A lower bound from an effective Hamiltonian: 8 electrons in 6 orbitals of the nitronium ion

The nitronium ion (NO₂⁺, SMILES O=[N+]=O, with its heavy atoms numbered from the left). It lies along z. Bond lengths in Å: O1–N, N–O3 1.09. We keep 8 electrons in 6 delocalized RHF/def2-SVP orbitals, named by their main parts, and freeze the other 14. Filled in the mean field: 1 = πx(O1–N) + πx(N–O3), 2 = πy(O1–N) + πy(N–O3), 3 = πx(O1–N) − πx(N–O3), 4 = πy(O1–N) − πy(N–O3). Empty: 5 = πx*(O1–N–O3), 6 = πy*(O1–N–O3).
H = Σ h_pq E_pq + ½ Σ (pq|rs) (E_pq E_rs − δ_qr E_ps), where E_pq = a†_p↑ a_q↑ + a†_p↓ a_q↓. It is defined by these rounded integrals, in millihartree, with h_pq = h_qp and (pq|rs) = (qp|rs) = (rs|pq). Any others are small, and are set to zero.
h11 = −4469, h22 = −4469, h33 = −4122, h44 = −4122, h55 = −3963, h66 = −3963, h15 = 137, h26 = 137
(11|11) = 543, (11|22) = 507, (11|33) = 484, (11|44) = 457, (11|55) = 553, (11|66) = 517, (22|22) = 543, (22|33) = 457, (22|44) = 484, (22|55) = 517, (22|66) = 553, (33|33) = 529, (33|44) = 488, (33|55) = 496, (33|66) = 469, (44|44) = 529, (44|55) = 469, (44|66) = 496, (55|55) = 580, (55|66) = 539, (66|66) = 580
(12|12) = 18, (13|13) = 167, (14|14) = 12, (15|15) = 136, (16|16) = 15, (23|23) = 12, (24|24) = 167, (25|25) = 15, (26|26) = 136, (34|34) = 20, (35|35) = 147, (36|36) = 11, (45|45) = 11, (46|46) = 147, (56|56) = 20
(11|15) = −64, (11|26) = −54, (22|15) = −54, (22|26) = −64, (33|15) = 55, (33|26) = 39, (44|15) = 39, (44|26) = 55, (55|15) = −64, (55|26) = −54, (66|15) = −54, (66|26) = −64
(12|16) = −5, (12|25) = −5, (12|34) = 14, (12|56) = 18, (13|24) = 144, (13|35) = 148, (13|46) = 128, (14|23) = 12, (14|36) = 10, (14|45) = 10, (15|26) = 107, (16|25) = 15, (16|34) = 8, (16|56) = −5, (23|36) = 10, (23|45) = 10, (24|35) = 128, (24|46) = 148, (25|34) = 8, (25|56) = −5, (34|56) = 14, (35|46) = 126, (36|45) = 11

The aim is a lower bound on the lowest singlet level of one symmetry from a small matrix. The search is for the few configurations that have to be treated exactly. The exact low levels and their states were computed first, by diagonalization. No proof relies on them, but they were used to pose the problem, and help to choose the symmetry, where to start, which bounds to try or keep and when to stop. A ket such as |2u220d⟩ is the normalized, spin-adapted configuration with those occupations n1, n2, …, where u and d are single electrons that raise and lower the running spin by ½ (Condon–Shortley phases, creators in orbital order). Numbers are shown rounded, so 0.00 need not be exactly zero, and bounds are rounded outwards. Any number whose inputs aren't all shown comes from unrounded values, and a list of the lowest or largest may stop within a tie.

Setting up
Every term of H conserves the parity of n3 + n4 and of n2 + n3 + n6. E₁ ≤ E₂ ≤ … are the levels of H on the 33 singlet configurations of 8 electrons with n3 + n4 even and n2 + n3 + n6 even.
Measure energies from ⟨222200|H|222200⟩ = −21504. The mean field of |222200⟩, F_pq = h_pq + Σ_r n_r [(pq|rr) − ½(pr|rq)], has F11 = −1227, F22 = −1227, F33 = −934, F44 = −934, F55 = −202 and F66 = −202.
The lowest diagonal energies:
  |222200⟩ at 0
  ⟨222020|H|222020⟩ = 2F55 − 2F44 + (44|44) + (55|55) − 4(44|55) + 2(45|45) = −2·202 + 2·934 + 529 + 580 − 4·469 + 2·11 = 719
  ⟨220202|H|220202⟩ = 2F66 − 2F33 + (33|33) + (66|66) − 4(33|66) + 2(36|36) = −2·202 + 2·934 + 529 + 580 − 4·469 + 2·11 = 719
  ⟨2u220d|H|2u220d⟩ = F66 − F22 − (22|66) + 2(26|26) = −202 + 1227 − 553 + 2·136 = 744
  |u222d0⟩ at 744, |22udud⟩ at 759

Round 1
Gershgorin's theorem, with positive weights w, comes from a square (w_g c_f ± w_f c_g)² in the amplitudes of each two coupled configurations. Outside a chosen model space, it puts H above the diagonal matrix G_f = H_ff − R_f/w_f, with R_f = Σ |H_fg| w_g over the others outside. If the model space has m configurations, then by min-max level m + 1 is at least the lowest row G_f.
Take |222200⟩ as the model space. To reach a target t, start at w = 1 and keep raising each weight to the first whole number above R_f/(H_ff − t).
Take the target t = −690, the best for the fold below of ten that were tried, each raised by bisection as far as limited weights allow. Five rows fall short, the worst needing 2555/1685 = 1.5 for |22uudd⟩, 2926/2346.5 = 1.2 for |2uudd2⟩ and 3045/2480 = 1.2 for |u2du2d⟩. The weights settle at 8 for |22uudd⟩; 6 for |22udud⟩, |222002⟩, |2uudd2⟩ and |u2du2d⟩; 2 to 5 for 19 more; 1 elsewhere. For example:
  |22uudd⟩: 995 − (311.8·6 to |u2du2d⟩ + 249·6 to |2uudd2⟩ + 9919 to 16 others)/8 = −665
Let i and j run over a model space, and on the span of the other configurations let H be at least a diagonal matrix with entries b_f > e. Completing the square in their amplitudes folds them into the effective Hamiltonian M_ij = H_ij − Σ_f H_if H_fj/(b_f − e) (Löwdin's partitioning). As H − e has no more negative eigenvalues than M − e, and M falls as e rises, level k is at least the lesser of e and M's k-th eigenvalue.
Fold into |222200⟩, with b_f = G_f and e = −815. This e is a round value near the best one, which was found numerically. The largest terms:
  |22uudd⟩: coupling −199; H_ff = 995, b_f − e = 150
  |22udud⟩: coupling −137; H_ff = 759, b_f − e = 144
  |220220⟩: coupling 147; H_ff = 883, b_f − e = 133
  |uu22dd⟩: coupling −159; H_ff = 1371, b_f − e = 378
Then:
  M11 = 0 − 199²/150 − 147²/133 − 137²/144 − … = −818.8
So E₁ ≥ −818.8.
A configuration with the coupling v to M's eigenvector costs the bound v²/(b_f − e), against a second-order estimate of v²/(H_ff − e). Moving it into the model space should save about the difference, but moving in a low configuration may instead raise every b_f.
Candidates:
  |22uudd⟩: H_ff = 995, v = −199, cost 265, estimate 22
  |22udud⟩: H_ff = 759, v = −137, cost 131, estimate 12
  |220220⟩: H_ff = 883, v = 147, cost 162, estimate 13
Moving in each pair, with a new scan of the targets for each:
  |22uudd⟩ and |22udud⟩, with t = −280: E₁ ≥ −536
  |22uudd⟩ and |220220⟩, with t = −300: E₁ ≥ −545
  |22udud⟩ and |220220⟩, with t = −460: E₁ ≥ −669

Round 2
Take |222200⟩, |22uudd⟩ and |22udud⟩ as the model space.
Take the target t = −280. Nine rows fall short, the worst needing 1319/1163 = 1.1 for |222002⟩, 2511/1936.5 = 1.3 for |2uudd2⟩ and 2568/2070 = 1.2 for |u2du2d⟩. The weights settle at 6 for |2u220d⟩, |222002⟩, |2uudd2⟩ and |u2du2d⟩; 2 to 5 for 19 more; 1 elsewhere. For example:
  |222002⟩: 883 − (209·6 to |2u220d⟩ + 208·6 to |2uudd2⟩ + 3930 to 10 others)/6 = −189
Fold into |222200⟩, |22uudd⟩ and |22udud⟩, with b_f = G_f and e = −536. The largest terms:
  |222002⟩: couplings 147, −218, −98; H_ff = 883, b_f − e = 347
  |220220⟩: couplings 147, −218, −98; H_ff = 883, b_f − e = 290
  |2uudd2⟩: couplings 0, 249, 166; H_ff = 1656.5, b_f − e = 281
  |u2du2d⟩: couplings 0, −312, −165; H_ff = 1790, b_f − e = 467
  |uu22dd⟩: couplings −159, 132, 0; H_ff = 1371, b_f − e = 264
Then:
  M11 = 0 − 159²/264 − 147²/290 − 147²/347 − … = −348.6
  M22 = 995 − 249²/281 − 312²/467 − 218²/290 − … = −311.3
  M33 = 759 − 166²/281 − 165²/467 − 156²/570 − … = 325.2
  M23 = 235.6 − 249·166/281 − 312·165/467 − 218·98/290 + … = −404.4
  M12 = −199.2 + 147·218/290 + 147·218/347 + 159·132/264 + … = 82.6
M's lower triangle:
  |222200⟩: −348.57
  |22uudd⟩: 82.64, −311.26
  |22udud⟩: −13.35, −404.42, 325.2
Its eigenvalues are −533.35, −325.5 and 524.2. So E₁ ≥ −536.
The eigenvector for E₁ is (−0.35, 0.85, 0.39). Candidates:
  |222002⟩: H_ff = 883, v = −276, cost 219, estimate 54
  |220220⟩: H_ff = 883, v = −276, cost 262, estimate 54
  |2u220d⟩: H_ff = 744, v = 161, cost 66, estimate 20
  |2uudd2⟩: H_ff = 1656.5, v = 277, cost 273, estimate 35
  |u2du2d⟩: H_ff = 1790, v = −330, cost 233, estimate 47
Moving in each pair, with a new scan of the targets for each:
  |222002⟩ and |220220⟩, with t = −80: E₁ ≥ −405
  |222002⟩ and |2u220d⟩, with t = −110: E₁ ≥ −390
  |222002⟩ and |2uudd2⟩, with t = −50: E₁ ≥ −330
  |222002⟩ and |u2du2d⟩, with t = −10: E₁ ≥ −323
  |220220⟩ and |2u220d⟩, with t = −100: E₁ ≥ −411
  |220220⟩ and |2uudd2⟩, with t = 0.2 H_ff − 200: E₁ ≥ −337
  |220220⟩ and |u2du2d⟩, with t = −100: E₁ ≥ −341
  |2u220d⟩ and |2uudd2⟩, with t = −40: E₁ ≥ −372
  |2u220d⟩ and |u2du2d⟩, with t = 0: E₁ ≥ −373
  |2uudd2⟩ and |u2du2d⟩, with t = 50: E₁ ≥ −336

Round 3
Take |222200⟩, |22uudd⟩, |22udud⟩, |222002⟩ and |u2du2d⟩ as the model space.
Take the target t = −10. Nine rows fall short, the worst needing 945/754 = 1.3 for |2u220d⟩, 940/754 = 1.2 for |u222d0⟩ and 2210/1666.5 = 1.3 for |2uudd2⟩. The weights settle at 7 for |2u220d⟩, |u222d0⟩ and |2uudd2⟩; 6 for |220220⟩, |2udud2⟩ and |2u022d⟩; 2 to 5 for 20 more; 1 elsewhere. For example:
  |2u220d⟩: 744 − (196·7 to |u222d0⟩ + 154.3·7 to |2uudd2⟩ + 2606 to 8 others)/7 = 21
Fold into |222200⟩, |22uudd⟩, |22udud⟩, |222002⟩ and |u2du2d⟩, with b_f = G_f and e = −323. The largest terms:
  |220220⟩: couplings 147, −218, −98, 0, 248; H_ff = 883, b_f − e = 372
  |220022⟩: couplings 0, −199, −137, 147, 246; H_ff = 2086, b_f − e = 676
  |2u220d⟩: couplings 0, 145, 98, −209, 0; H_ff = 744, b_f − e = 344
  |2uudd2⟩: couplings 0, 249, 166, −208, −93; H_ff = 1656.5, b_f − e = 432
  |u220d2⟩: couplings 0, 157, 79, −242, −168; H_ff = 1641, b_f − e = 366
  |uudd22⟩: couplings 0, 92, 0, 0, −312; H_ff = 2286, b_f − e = 345
Then:
  M11 = 0 − 159²/344 − 147²/372 − 136²/372 − … = −253.3
  M22 = 995 − 249²/432 − 218²/372 − 192²/430 − … = 253.8
  M33 = 759 − 166²/432 − 156²/497 − 122²/486 − … = 467.6
  M44 = 883 − 242²/366 − 209²/344 − 208²/432 − … = 315.0
  M25 = −311.8 + 218·248/372 + 92·312/345 + 157·194/376 + … = 315.2
M's lower triangle:
  |222200⟩: −253.3
  |22uudd⟩: −52.6, 253.84
  |22udud⟩: −60.8, −117.47, 467.6
  |222002⟩: 84.7, 195.49, 135.24, 315.0
  |u2du2d⟩: −235.5, 315.2, 167.5, −272.4, 535.7
Its eigenvalues are −321.1, −236.9, 474.55, 546.6 and 855.7. So E₁ ≥ −323.
The eigenvector for E₁ is (0.94, −0.11, −0.02, 0.05, 0.32). Candidates:
  |220220⟩: H_ff = 883, v = 242, cost 158, estimate 49
  |2u220d⟩: H_ff = 744, v = −27.5, cost 2.2, estimate 0.71
  |u222d0⟩: H_ff = 744, v = −71.5, cost 13, estimate 4.8
  |uu22dd⟩: H_ff = 1371, v = −199, cost 115, estimate 23
  |022220⟩: H_ff = 1233, v = 206, cost 93, estimate 27
Moving in each pair, with a new scan of the targets for each:
  |220220⟩ and |2u220d⟩, with t = 160: E₁ ≥ −243
  |220220⟩ and |u222d0⟩, with t = 120: E₁ ≥ −259
  |220220⟩ and |uu22dd⟩, with t = 0.2 H_ff − 80: E₁ ≥ −263
  |220220⟩ and |022220⟩, with t = 70: E₁ ≥ −278
  |2u220d⟩ and |u222d0⟩, with t = 120: E₁ ≥ −269
  |2u220d⟩ and |uu22dd⟩, with t = 180: E₁ ≥ −210
  |2u220d⟩ and |022220⟩, with t = 120: E₁ ≥ −235
  |u222d0⟩ and |uu22dd⟩, with t = 160: E₁ ≥ −226
  |u222d0⟩ and |022220⟩, with t = 120: E₁ ≥ −249
  |uu22dd⟩ and |022220⟩, with t = 60: E₁ ≥ −276

Round 4
Take |222200⟩, |22uudd⟩, |22udud⟩, |222002⟩, |u2du2d⟩, |2u220d⟩ and |uu22dd⟩ as the model space.
Take the target t = 180. Seven rows fall short, the worst needing 744/564 = 1.3 for |u222d0⟩, 989/703 = 1.4 for |220220⟩ and 1923/1476.5 = 1.3 for |2uudd2⟩. The weights settle at 8 for |220220⟩; 7 for |u222d0⟩ and |2uudd2⟩; 6 for |2udud2⟩ and |2u022d⟩; 2 to 5 for 19 more; 1 elsewhere. For example:
  |220220⟩: 883 − (209·7 to |u222d0⟩ + 242·6 to |2u022d⟩ + 2131 to 9 others)/8 = 252
Fold into |222200⟩, |22uudd⟩, |22udud⟩, |222002⟩, |u2du2d⟩, |2u220d⟩ and |uu22dd⟩, with b_f = G_f and e = −210. The largest terms:
  |220220⟩: couplings 147, −218, −98, 0, 248, 0, 0; H_ff = 883, b_f − e = 462
  |220022⟩: couplings 0, −199, −137, 147, 246, 0, 0; H_ff = 2086, b_f − e = 500
  |2uudd2⟩: couplings 0, 249, 166, −208, −93, 154, 133; H_ff = 1656.5, b_f − e = 568
  |2u022d⟩: couplings 0, 157, 79, 0, −194, 147, 181; H_ff = 1641, b_f − e = 521
  |u222d0⟩: couplings 0, 145, 98, 0, −170, 196, 0; H_ff = 744, b_f − e = 428
  |u220d2⟩: couplings 0, 157, 79, −242, −168, 0, 181; H_ff = 1641, b_f − e = 454
  |uudd22⟩: couplings 0, 92, 0, 0, −312, 0, 115; H_ff = 2286, b_f − e = 392
Then:
  M11 = 0 − 147²/462 − 122²/434 − 136²/540 − … = −147.1
  M22 = 995 − 249²/568 − 218²/462 − 192²/429 − … = 440.7
  M33 = 759 − 156²/434 − 166²/568 − 137²/500 − … = 505.5
  M44 = 883 − 242²/454 − 208²/568 − 167²/540 − … = 505.9
  M25 = −311.8 + 218·248/462 + 199·246/500 + 92·312/392 + … = 207.4
M's lower triangle:
  |222200⟩: −147.06
  |22uudd⟩: −130.5, 440.7
  |22udud⟩: −62.7, −39.2, 505.5
  |222002⟩: 103.8, 74.75, 57.5, 505.9
  |u2du2d⟩: −148.8, 207.4, 149.34, −264.8, 720.0
  |2u220d⟩: 0.3, −65.9, −21.4, −129.2, 214.2, 458.1
  |uu22dd⟩: −13.6, −60.9, −178.4, 199.3, 238.2, −85.9, 872.5
Its lowest eigenvalues are −209.7, −14.2, 349.5, 503.9 and 614.0. So E₁ ≥ −210.

A trial state for E₁
Let ψ be the normalized lowest state in a trial space of selected configurations, with the mean μ (an upper bound), the residual r = (H − μ)ψ and the variance σ² = |r|². Select |222200⟩, |22uudd⟩, |22udud⟩, |222002⟩, |u2du2d⟩, |2u220d⟩ and |uu22dd⟩. Then μ = −79.5 and σ² = 61100. Here ψ = 0.97|222200⟩ + 0.14|22uudd⟩ + 0.12|22udud⟩ − 0.12|222002⟩ + 0.10|uu22dd⟩ − 0.07|2u220d⟩ + 0.04|u2du2d⟩.
The largest |r| are 123 on |022220⟩, 110 on |220220⟩ and 94 on |202202⟩. Totals above each cut:
  above 100: two configurations, gain 24, share 45%
  above 50: seven configurations, gain 44, share 92%
  above 30: nine configurations, gain 45, share 97%
Here the gains are second-order estimates, and the shares are parts of |r|². Add all above 50, which takes the trial space from seven to 14 configurations. Then μ = −120.3 and σ² = 7950.

Result
So E₁ lies in [−210, −120.3], a window of 89.7. Diagonalization gives E₁ = −125.9 and E₂ = 383 (computed).

A second case: 8 electrons in 6 orbitals of the nitronium ion with its O1–N–O3 angle at 165°

The nitronium ion (NO₂⁺, SMILES O=[N+]=O, with its heavy atoms numbered from the left), with its O1–N–O3 angle set to 165°. It lies in the yz plane. Bond lengths in Å: O1–N, N–O3 1.09. We keep 8 electrons in 6 delocalized RHF/cc-pVDZ orbitals, named by their main parts, and freeze the other 14. Filled in the mean field: 1 = π(O1–N) + π(N–O3), 2 = πx(O1–N) + πx(N–O3), 3 = π(O1–N) − π(N–O3), 4 = πx(O1–N) − πx(N–O3). Empty: 5 = πx*(O1–N–O3), 6 = π*(O1–N–O3).
Now H has these integrals:
h11 = −4465, h22 = −4462, h33 = −4126, h44 = −4121, h55 = −3957, h66 = −3951, h16 = 129, h25 = 136
(11|11) = 543, (11|22) = 506, (11|33) = 485, (11|44) = 457, (11|55) = 518, (11|66) = 555, (22|22) = 542, (22|33) = 458, (22|44) = 485, (22|55) = 553, (22|66) = 519, (33|33) = 530, (33|44) = 489, (33|55) = 470, (33|66) = 498, (44|44) = 530, (44|55) = 496, (44|66) = 471, (55|55) = 581, (55|66) = 541, (66|66) = 584
(12|12) = 18, (13|13) = 166, (14|14) = 12, (15|15) = 15, (16|16) = 135, (23|23) = 12, (24|24) = 168, (25|25) = 136, (26|26) = 15, (34|34) = 20, (35|35) = 11, (36|36) = 144, (45|45) = 145, (46|46) = 11, (56|56) = 21
(11|16) = −62, (11|25) = −54, (22|16) = −52, (22|25) = −62, (33|16) = 55, (33|25) = 38, (44|16) = 39, (44|25) = 55, (55|16) = −54, (55|25) = −65, (66|16) = −63, (66|25) = −54
(12|15) = −5, (12|26) = −4, (12|34) = 14, (12|56) = 18, (13|24) = 143, (13|36) = 145, (13|45) = 126, (14|23) = 12, (14|35) = 10, (14|46) = 10, (15|26) = 14, (15|34) = 8, (15|56) = −5, (16|25) = 106, (23|35) = 10, (23|46) = 10, (24|36) = 127, (24|45) = 147, (26|34) = 8, (26|56) = −5, (34|56) = 13, (35|46) = 11, (36|45) = 123

The aim is a lower bound on the lowest singlet level of one symmetry from a small matrix. The search is for the few configurations that have to be treated exactly. Again the exact levels and states were used to pose the problem, and help to choose the symmetry, where to start, which bounds to try or keep and when to stop.

Setting up
Every term of H conserves the parity of n3 + n4 and of n2 + n3 + n5. E₁ ≤ E₂ ≤ … are the levels of H on the 33 singlet configurations of 8 electrons with n3 + n4 even and n2 + n3 + n5 even.
Measure energies from ⟨222200|H|222200⟩ = −21475. The mean field of |222200⟩ has F11 = −1222, F22 = −1220, F33 = −930, F44 = −929, F55 = −190 and F66 = −170.
The lowest diagonal energies:
  |222200⟩ at 0
  ⟨220220|H|220220⟩ = 2F55 − 2F33 + (33|33) + (55|55) − 4(33|55) + 2(35|35) = −2·190 + 2·930 + 530 + 581 − 4·470 + 2·11 = 733
  ⟨2u22d0|H|2u22d0⟩ = F55 − F22 − (22|55) + 2(25|25) = −190 + 1220 − 553 + 2·136 = 749
  |u2220d⟩ at 767

Round 1
Take |222200⟩ as the model space.
Take the target t = −640, the best for the fold below of ten that were tried, each raised by bisection as far as limited weights allow. Five rows fall short, the worst needing 2524/1659.5 = 1.5 for |22uudd⟩, 2902/2329.5 = 1.2 for |2uud2d⟩ and 3008/2478 = 1.2 for |u2dud2⟩. The weights settle at 8 for |22uudd⟩; 6 for |2u22d0⟩, |22udud⟩, |222020⟩, |2uud2d⟩ and |u2dud2⟩; 2 to 5 for 18 more; 1 elsewhere. For example:
  |22uudd⟩: 1019.5 − (308·6 to |u2dud2⟩ + 248·6 to |2uud2d⟩ + 9822 to 16 others)/8 = −625
Fold into |222200⟩, with b_f = G_f and e = −774. This e is a round value near the best one, which was found numerically. The largest terms:
  |222020⟩: coupling 145; H_ff = 895, b_f − e = 276
  |22uudd⟩: coupling 194; H_ff = 1019.5, b_f − e = 149
  |22udud⟩: coupling −134; H_ff = 790.5, b_f − e = 136
  |220202⟩: coupling 144; H_ff = 930, b_f − e = 163
Then:
  M11 = 0 − 194²/149 − 134²/136 − 144²/163 − … = −778.6
So E₁ ≥ −778.6.
Candidates:
  |22uudd⟩: H_ff = 1019.5, v = 194, cost 253, estimate 21
  |22udud⟩: H_ff = 790.5, v = −134, cost 132, estimate 11
  |220202⟩: H_ff = 930, v = 144, cost 127, estimate 12
Moving in each pair, with a new scan of the targets for each:
  |22uudd⟩ and |22udud⟩, with t = −210: E₁ ≥ −480
  |22uudd⟩ and |220202⟩, with t = −260: E₁ ≥ −506
  |22udud⟩ and |220202⟩, with t = 0.2 H_ff − 570: E₁ ≥ −616

Round 2
Take |222200⟩, |22uudd⟩ and |22udud⟩ as the model space.
Take the target t = −210. 11 rows fall short, the worst needing 1148/959 = 1.2 for |2u22d0⟩, 2488/1899.5 = 1.3 for |2uud2d⟩ and 2536/2048 = 1.2 for |u2dud2⟩. The weights settle at 7 for |2u22d0⟩, |u2220d⟩, |222020⟩, |2uud2d⟩ and |u2dud2⟩; 2 to 6 for 23 more; 1 elsewhere. For example:
  |222020⟩: 895 − (208·7 to |2u22d0⟩ + 241.8·6 to |u2202d⟩ + 4320 to 10 others)/7 = −137
Fold into |222200⟩, |22uudd⟩ and |22udud⟩, with b_f = G_f and e = −480. The largest terms:
  |222020⟩: couplings 145, 213, −97; H_ff = 895, b_f − e = 343
  |220202⟩: couplings 144, 213, −97; H_ff = 930, b_f − e = 295
  |220022⟩: couplings 0, 194, −134; H_ff = 2143, b_f − e = 278
  |2uud2d⟩: couplings 0, −248, 166; H_ff = 1689.5, b_f − e = 313
  |u2dud2⟩: couplings 0, 308, −163; H_ff = 1838, b_f − e = 462
Then:
  M11 = 0 − 159²/328 − 144²/295 − 136²/299 − … = −354.8
  M22 = 1019.5 − 308²/462 − 248²/313 − 213²/295 − … = −227.8
  M33 = 790.5 − 166²/313 − 155²/311 − 134²/278 − … = 301.0
  M23 = −231.2 + 248·166/313 + 308·163/462 + 194·134/278 + … = 405.3
  M12 = 194.0 − 144·213/295 − 145·213/343 − 159·131/328 + … = −62.9
M's lower triangle:
  |222200⟩: −354.8
  |22uudd⟩: −62.85, −227.78
  |22udud⟩: 13.6, 405.27, 301.0
Its eigenvalues are −478.2, −324.2 and 520.9. So E₁ ≥ −480.
The eigenvector for E₁ is (0.45, 0.79, −0.42). Candidates:
  |222020⟩: H_ff = 895, v = 274, cost 219, estimate 55
  |220202⟩: H_ff = 930, v = 273, cost 253, estimate 53
  |2u22d0⟩: H_ff = 749, v = −154, cost 83, estimate 19
  |2uud2d⟩: H_ff = 1689.5, v = −265, cost 225, estimate 32
  |u2dud2⟩: H_ff = 1838, v = 312, cost 211, estimate 42
Moving in each pair, with a new scan of the targets for each:
  |222020⟩ and |220202⟩, with t = −20: E₁ ≥ −360
  |222020⟩ and |2u22d0⟩, with t = −40: E₁ ≥ −340
  |222020⟩ and |2uud2d⟩, with t = 10: E₁ ≥ −285
  |222020⟩ and |u2dud2⟩, with t = 30: E₁ ≥ −296
  |220202⟩ and |2u22d0⟩, with t = 0.2 H_ff − 290: E₁ ≥ −392
  |220202⟩ and |2uud2d⟩, with t = 50: E₁ ≥ −300
  |220202⟩ and |u2dud2⟩, with t = −50: E₁ ≥ −294
  |2u22d0⟩ and |2uud2d⟩, with t = 20: E₁ ≥ −337
  |2u22d0⟩ and |u2dud2⟩, with t = 30: E₁ ≥ −341
  |2uud2d⟩ and |u2dud2⟩, with t = 80: E₁ ≥ −304

Round 3
Take |222200⟩, |22uudd⟩, |22udud⟩, |222020⟩ and |2uud2d⟩ as the model space.
Take the target t = 10. Seven rows fall short, the worst needing 1097/757 = 1.4 for |u2220d⟩, 1224/920 = 1.3 for |220202⟩ and 2445/1828 = 1.3 for |u2dud2⟩. The weights settle at 7 for |u2220d⟩ and |220202⟩; 6 for |u2dud2⟩; 5 for |2u22d0⟩ and |2u02d2⟩; 2 to 4 for 19 more; 1 elsewhere. For example:
  |220202⟩: 930 − (244·6 to |u2dud2⟩ + 205·7 to |u2220d⟩ + 3003 to 10 others)/7 = 87
Fold into |222200⟩, |22uudd⟩, |22udud⟩, |222020⟩ and |2uud2d⟩, with b_f = G_f and e = −285. The largest terms:
  |220022⟩: couplings 0, 194, −134, 144, −220; H_ff = 2143, b_f − e = 613
  |2u22d0⟩: couplings 0, −143, 97, −208, 151; H_ff = 749, b_f − e = 317
  |202220⟩: couplings 136, 0, 0, 168, −220; H_ff = 1243, b_f − e = 382
  |u2202d⟩: couplings 0, −154, 78, −242, 158; H_ff = 1673, b_f − e = 301
  |u2dud2⟩: couplings 0, 308, −163, 0, −92; H_ff = 1838, b_f − e = 360
  |uudd22⟩: couplings 0, −92, 0, 0, 246; H_ff = 2341, b_f − e = 306
Then:
  M11 = 0 − 159²/355 − 144²/372 − 136²/382 − … = −248.8
  M22 = 1019.5 − 308²/360 − 213²/372 − 154²/301 − … = 139.0
  M33 = 790.5 − 163²/360 − 155²/465 − 120²/383 − … = 464.7
  M44 = 895 − 242²/301 − 208²/317 − 168²/382 − … = 374.5
  M25 = −248 + 192·240/567 + 154·158/301 + 308·92/360 + … = 313.3
M's lower triangle:
  |222200⟩: −248.8
  |22uudd⟩: 53.5, 139.0
  |22udud⟩: −57.1, 184.8, 464.7
  |222020⟩: 84.2, −95.0, 69.2, 374.5
  |2uud2d⟩: 134.5, 313.3, −117.3, 224.7, 669.6
Its eigenvalues are −284.6, −156.9, 392.2, 549.8 and 898.6. So E₁ ≥ −285.
The eigenvector for E₁ is (0.95, −0.21, 0.14, −0.16, −0.01). Candidates:
  |220202⟩: H_ff = 930, v = 79.5, cost 17, estimate 5.2
  |202220⟩: H_ff = 1243, v = 105, cost 29, estimate 7.2
  |u2220d⟩: H_ff = 767, v = 43, cost 6.2, estimate 1.8
  |uu22dd⟩: H_ff = 1396.5, v = 126, cost 45, estimate 9.4
  |022202⟩: H_ff = 1281, v = 129, cost 37, estimate 11
Moving in each pair, with a new scan of the targets for each:
  |220202⟩ and |202220⟩, with t = 0.2 H_ff − 70: E₁ ≥ −252
  |220202⟩ and |u2220d⟩, with t = 230: E₁ ≥ −221
  |220202⟩ and |uu22dd⟩, with t = 0.2 H_ff − 20: E₁ ≥ −234
  |220202⟩ and |022202⟩, with t = 160: E₁ ≥ −248
  |202220⟩ and |u2220d⟩, with t = 150: E₁ ≥ −226
  |202220⟩ and |uu22dd⟩, with t = 50: E₁ ≥ −243
  |202220⟩ and |022202⟩, with t = 40: E₁ ≥ −242
  |u2220d⟩ and |uu22dd⟩, with t = 200: E₁ ≥ −204
  |u2220d⟩ and |022202⟩, with t = 210: E₁ ≥ −210
  |uu22dd⟩ and |022202⟩, with t = 80: E₁ ≥ −228

Round 4
Take |222200⟩, |22uudd⟩, |22udud⟩, |222020⟩, |2uud2d⟩, |u2220d⟩ and |uu22dd⟩ as the model space.
Take the target t = 200. Six rows fall short, the worst needing 1019/730 = 1.4 for |220202⟩, 1721/1492 = 1.2 for |2u02d2⟩ and 2168/1638 = 1.3 for |u2dud2⟩. The weights settle at 8 for |220202⟩; 7 for |u2dud2⟩; 6 for |2u02d2⟩; 2 to 5 for 21 more; 1 elsewhere. For example:
  |220202⟩: 930 − (244·7 to |u2dud2⟩ + 239·6 to |2u02d2⟩ + 2137 to 9 others)/8 = 270
Fold into |222200⟩, |22uudd⟩, |22udud⟩, |222020⟩, |2uud2d⟩, |u2220d⟩ and |uu22dd⟩, with b_f = G_f and e = −204. The largest terms:
  |220202⟩: couplings 144, 213, −97, 0, 0, −205, 0; H_ff = 930, b_f − e = 474
  |220022⟩: couplings 0, 194, −134, 144, −220, 0, 0; H_ff = 2143, b_f − e = 560
  |2u22d0⟩: couplings 0, −143, 97, −208, 151, 194, −1.2; H_ff = 749, b_f − e = 460
  |2udu2d⟩: couplings 0, −192, 41, −135, 240, 0, 8.7; H_ff = 1388.5, b_f − e = 566
  |202220⟩: couplings 136, 0, 0, 168, −220, 0, 184; H_ff = 1243, b_f − e = 537
  |u2202d⟩: couplings 0, −154, 78, −242, 158, 145, −180; H_ff = 1673, b_f − e = 695
  |u2dud2⟩: couplings 0, 308, −163, 0, −92, −166, 110; H_ff = 1838, b_f − e = 524
Then:
  M11 = 0 − 135²/407 − 144²/474 − 136²/537 − … = −155.4
  M22 = 1019.5 − 308²/524 − 213²/474 − 194²/560 − … = 448.5
  M33 = 790.5 − 155²/461 − 163²/524 − 134²/560 − … = 556.9
  M44 = 895 − 208²/460 − 242²/695 − 168²/537 − … = 560.9
  M25 = −248 + 192·240/566 + 194·220/560 + 92·246/413 + … = 144.4
M's lower triangle:
  |222200⟩: −155.4
  |22uudd⟩: 130.0, 448.5
  |22udud⟩: −64.8, 41.6, 556.9
  |222020⟩: 101.4, 0.2, 17.0, 560.9
  |2uud2d⟩: 53.2, 144.4, −48.6, 98.8, 932.6
  |u2220d⟩: 63.0, 138.6, −55.4, 138.75, −171.1, 431.63
  |uu22dd⟩: −1.2, −54.3, 164.0, −118.0, 131.3, 77.4, 917.9
Its lowest eigenvalues are −204.0, 124.9, 494.2, 542.0 and 692.4. So E₁ ≥ −204.

A trial state for E₁
Select |222200⟩, |22uudd⟩, |22udud⟩, |222020⟩, |2uud2d⟩, |u2220d⟩ and |uu22dd⟩. Then μ = −75.2 and σ² = 57200. Here ψ = 0.97|222200⟩ − 0.13|22uudd⟩ + 0.12|22udud⟩ − 0.12|222020⟩ − 0.10|uu22dd⟩ − 0.05|2uud2d⟩ − 0.04|u2220d⟩.
The largest |r| are 113 on |022202⟩, 108 on |220202⟩ and 106 on |202220⟩. Totals above each cut:
  above 100: three configurations, gain 29, share 62%
  above 50: six configurations, gain 38, share 86%
  above 30: 10 configurations, gain 43, share 97%
Add all above 50, and then any whose new residuals are above it, which takes the trial space from seven to 14 configurations. Then μ = −115.2 and σ² = 7120.

Result
So E₁ lies in [−204, −115.2], a window of 88.8. Diagonalization gives E₁ = −120.0 and E₂ = 406 (computed).